An exciton in a square quantum well

An electron and a hole with m_h/m_e = 1.5 lie between hard walls at z = 0 and 0.25. With p their relative momentum in the plane and r their distance, H = ½p² − 0.3∂²/∂z_e² − 0.2∂²/∂z_h² − 1/r, in effective atomic units. In the continuum, enclose E, the third level with L_z = 0 that is even about the midplane, measured from 8π².

Bounds are rounded outwards (lower ones down, upper ones up), with the costs Δ rounded down, and θ and the lowest K up. Percentages come from the printed bounds, and the one after “at most” is rounded up.

With ρ the distance in the plane, 1/r ≤ 1/ρ gives the two-dimensional level n = 5/2, E ≥ −2/25.

Subband n is sin(nπz/0.25). The next six pairs of electron and hole subbands of even parity, (2, 2), (1, 3), (3, 1), (2, 4), (3, 3) and (1, 5), cost 3, 16/5, 24/5, 39/5, 8 and 48/5 times 8π² more than the lowest, or at least Δ = 236, 252, 378, 615, 631 and 757. Hydrogen's ground state gives ⟨1/r⟩ ≤ √(2⟨K⟩) for the whole kinetic energy K. The ratio of that bound to K's excess over the threshold falls as K grows. So in the higher subbands it is greatest at their lowest K, about 316, where it's √632/236 ≤ θ = 0.11. So 0.89Δ is left after the attraction. Let V(ρ) be the elements of 1/r from the lowest subband, with V₁ the diagonal one. Keeping that subband alone, the planar well of depth V₁ bounds E from above. Completing a square with each higher subband's remaining cost gives the deeper well W = V₁ + ΣV²/(0.89Δ), which bounds it from below. The table shows three of the V. Its W sums five, unrounded, and charges the rest of the variance to the sixth Δ.
ρ | 1/ρ | V₁ | V to (2, 2) | V to (1, 3) | V to (3, 1) | variance of 1/r | W | 1/ρ + 0.0001
0.01 | 100 | 32.1 | 13 | −6.7 | −6.7 | 650 | 33.8 | 100
0.02 | 50.0 | 24.1 | 7.9 | −4.2 | −4.2 | 180 | 24.7 | 50.0
0.06 | 16.7 | 12.8 | 2.3 | −1.2 | −1.2 | 9.6 | 12.9 | 16.7
0.1 | 10.0 | 8.75 | 0.92 | −0.52 | −0.52 | 1.5 | 8.75 | 10.0
0.3 | 3.33 | 3.26 | 0.065 | −0.038 | −0.038 | 0.0073 | 3.26 | 3.33
0.8 | 1.25 | 1.25 | 0.0039 | −0.0023 | −0.0023 | 2.6e-5 | 1.25 | 1.25
2 | 0.500 | 0.500 | 2.5e-4 | −1.5e-4 | −1.5e-4 | 1.1e-7 | 0.500 | 0.500
4 | 0.250 | 0.250 | 3.2e-5 | −1.9e-5 | −1.9e-5 | 1.7e-9 | 0.250 | 0.250
10 | 0.100 | 0.100 | 2.0e-6 | −1.2e-6 | −1.2e-6 | 7.1e-12 | 0.100 | 0.100
30 | 0.0333 | 0.0333 | 7.5e-8 | −4.4e-8 | −4.4e-8 | <1e-13 | 0.0333 | 0.0334
The last column is proved to exceed W, so E ≥ −0.0001 − 1²/(2·2.5²) ≥ −0.0801, which gains nothing. The mean squared separation along z is 0.0625·(1/6 − 1/π²) ≈ 0.00408, so far out V₁ ≈ 1/ρ − 0.00204/ρ³.

Fine staircases put V₁'s level between −0.075857 and −0.075806, so E ≤ −0.075806. All the V² add up to the variance of 1/r in the lowest subband, so W's sum can stop after a few terms, with the remainder charged to the next Δ:
terms | next Δ | lower | gap/binding | seconds
0 | 236 | −0.075956 | 0.20% | 0.6
1 | 252 | −0.075951 | 0.19% | 0.6
2 | 378 | −0.075931 | 0.16% | 0.7
3 | 615 | −0.075918 | 0.15% | 0.6
5 | 757 | −0.075915 | 0.14% | 0.6
So one subband misses at most 0.15% of the binding energy, which is taken at the upper bound. The staircases' own error is 47% of the last gap.

The one-subband state has ⟨ρ⟩ ≈ 10.0 and ⟨V₁⟩ ≈ 0.149, and ⟨V²⟩/Δ is 0.0058/236 ≈ 2.5e-5 for (2, 2), 0.0016/252 ≈ 6.3e-6 for (1, 3), 0.0016/378 ≈ 4.2e-6 for (3, 1), 5.7e-4/615 ≈ 9.3e-7 for (2, 4) and 0.0023/631 ≈ 3.6e-6 for (3, 3) (uncertified).

Scaling the width, with each E measured from its own subband:
width | θ | lower | upper | gap/binding
0.075 | 0.032 | −0.0784286 | −0.0783900 | 0.049%
0.15 | 0.064 | −0.0772192 | −0.0771568 | 0.081%
0.2 | 0.085 | −0.0765320 | −0.0764489 | 0.11%
0.25 | 0.11 | −0.075915 | −0.075806 | 0.14%
0.3 | 0.13 | −0.075353 | −0.075215 | 0.18%